Lowest level of a polyomino of 19 squares with free and hard walls

· · · · A B · ·
· C D E F G · ·
· H I J K L M ·
N O P Q · · R S

In the union of these 19 unit squares, a particle has the energy ∫|∇ψ|² + ∮αψ², so that ∂ψ/∂n + αψ = 0 on the boundary. Here α = ∞ (hard, ψ = 0) along the right of Q, the top of AB and the top of S; and α = 0 (free, or Neumann) on every other wall. Bound the lowest eigenvalue λ, in the continuum. How does λ respond to a change of one wall?

Bounds are rounded outwards (lower ones down, upper ones up). Gaps come from the printed bounds.

Along a straight run of squares, the energy per unit probability is at least the lowest level of an interval with the same length and end coefficients.

direction | runs | length | α at the ends | level ≥
along x | AB, RS | 2 | 0, 0 | 0
along x | CDEFG | 5 | 0, 0 | 0
along x | HIJKLM | 6 | 0, 0 | 0
along x | NOPQ | 4 | 0, ∞ | 0.154
along y | AFK, BGL | 3 | 0, ∞ | 0.274
along y | CHO, DIP, EJQ | 3 | 0, 0 | 0
along y | MR | 2 | 0, 0 | 0
along y | N | 1 | 0, 0 | 0
along y | S | 1 | 0, ∞ | 2.467

No square's two runs are cheaper than C's, so slicing gives only λ ≥ 0.

From above, try a piecewise bilinear ψ with these corner values:

 ·  ·  ·  ·  0  0  0  ·  ·
 · 14 13  9  4  2  1  ·  ·
 · 14 13  9  5  2  2  1  ·
18 16 13  8  0  3  1  0  0
18 17 13  7  0  ·  0  0  0

Summed over A to S, ∫|∇ψ|² = (64 + 16 + 6 + 96 + 124 + 40 + 4 + 34 + 124 + 286 + 60 + 10 + 12 + 16 + 76 + 184 + 340 + 4 + 0)/6 = 748/3 and ∫ψ² = (112 + 28 + 6564 + 4404 + 1702 + 400 + 112 + 7072 + 4222 + 1228 + 246 + 148 + 42 + 10720 + 7870 + 3874 + 676 + 4 + 0)/36 = 12356/9. So λ ≤ 561/3089 ≤ 0.1817.

Hersch's method gives each shared edge its own number p, and adds p∫ψ² over that edge to the energy on one side and −p∫ψ² on the other, which changes nothing in total. Each square then separates into intervals with these Robin coefficients at their ends (α at walls), and λ is at least the lowest square's level. The table gives each interval's two coefficients and its ground state, with rounded constants and coordinates measured within the square, and adds up the exact levels, each rounded down.

square | x ends: ground state | y ends: ground state | level ≥
A | (0, 0.32): cos(0.537x) | (−1.05, ∞): sinh(0.389(1−y)) | 0.288 − 0.152 = 0.136
B | (−0.32, 0): cosh(0.598(1−x)) | (−0.83, ∞): sin(0.702(1−y)) | −0.358 + 0.492 = 0.134
C | (0, 0.14): cos(0.366x) | (0, 0): 1 | 0.133
D | (−0.14, 0.29): cos(0.323x + 0.41) | (0.04, 0): cos(0.199(1−y)) | 0.104 + 0.039 = 0.143
E | (−0.29, 0.59): sin(0.342(1−x) + 0.53) | (0.02, 0): cos(0.141(1−y)) | 0.117 + 0.019 = 0.136
F | (−0.59, 0.26): cosh(0.735(1−x) + 0.37) | (−0.06, 1.05): cos(0.830y + 0.072) | −0.541 + 0.688 = 0.147
G | (−0.26, 0): cosh(0.533(1−x)) | (−0.17, 0.83): cos(0.650y + 0.26) | −0.285 + 0.423 = 0.138
H | (0, 0.21): cos(0.443x) | (−0.06, 0): cosh(0.247(1−y)) | 0.196 − 0.062 = 0.134
I | (−0.21, 0.43): cos(0.348x + 0.54) | (0.06, −0.04): cos(0.132y − 0.43) | 0.120 + 0.017 = 0.137
J | (−0.43, 0.15): cosh(0.616(1−x) + 0.25) | (0.66, −0.02): cos(0.716y − 0.74) | −0.380 + 0.513 = 0.133
K | (−0.15, 0.27): cos(0.276x + 0.50) | (0, 0.06): cos(0.243y) | 0.076 + 0.058 = 0.134
L | (−0.27, 0.34): sinh(0.146(1−x) + 0.46) | (0, 0.17): cos(0.401y) | −0.022 + 0.160 = 0.138
M | (−0.34, 0): cosh(0.618(1−x)) | (0.63, 0): cos(0.719(1−y)) | −0.383 + 0.517 = 0.134
N | (0, 0.14): cos(0.366x) | (0, 0): 1 | 0.133
O | (−0.14, 0.26): cos(0.283x + 0.46) | (0, 0.06): cos(0.243y) | 0.080 + 0.058 = 0.138
P | (−0.26, 0.65): cos(0.442x + 0.53) | (0, −0.06): cosh(0.247y) | 0.195 − 0.062 = 0.133
Q | (−0.65, ∞): sin(0.990(1−x)) | (0, −0.66): cosh(0.913y) | 0.979 − 0.835 = 0.144
R | (0, 1.39): cos(0.964x) | (0, −0.63): cosh(0.887y) | 0.929 − 0.788 = 0.141
S | (−1.39, 0): cosh(1.53(1−x)) | (0, ∞): cos(πy/2) | −2.334 + 2.467 = 0.133

Hence λ ≥ 0.133, set by C, J, N, P and S. Subdividing tightens this. Each row below uses the optimal p on its grid for the lower bound, and Rayleigh–Ritz with piecewise biquadratic functions for the upper one. Graded parts grow as 1:3:5:… from both ends.

parts per side | numbers p | functions | lower | upper | gap/upper | time
1 | 25 | 92 | 0.136 | 0.166 | 18% | 6 ms
2 equal | 126 | 338 | 0.144 | 0.163 | 12% | 10 ms
4 graded | 556 | 1286 | 0.1516 | 0.1596 | 5.0% | 40 ms
8 graded | 2328 | 5006 | 0.1550 | 0.1583 | 2.1% | 0.2 s
16 graded | 9520 | 19742 | 0.1564 | 0.1578 | 0.89% | 0.8 s

With a single wall changed, the same two methods give these enclosures of λ, for seven of the 16 walls.

wall | α | lower | upper
top of AB | ∞ → 0 | 0.1098 | 0.1133
right of Q | ∞ → 0 | 0.06437 | 0.06465
top of S | ∞ → 0 | 0.1236 | 0.1256
right of S | 0 → ∞ | 0.1561 | 0.1581
bottom of NOPQ | 0 → ∞ | 0.3883 | 0.3949
left of R | 0 → ∞ | 0.1585 | 0.1604
left of A | 0 → ∞ | 0.1676 | 0.1704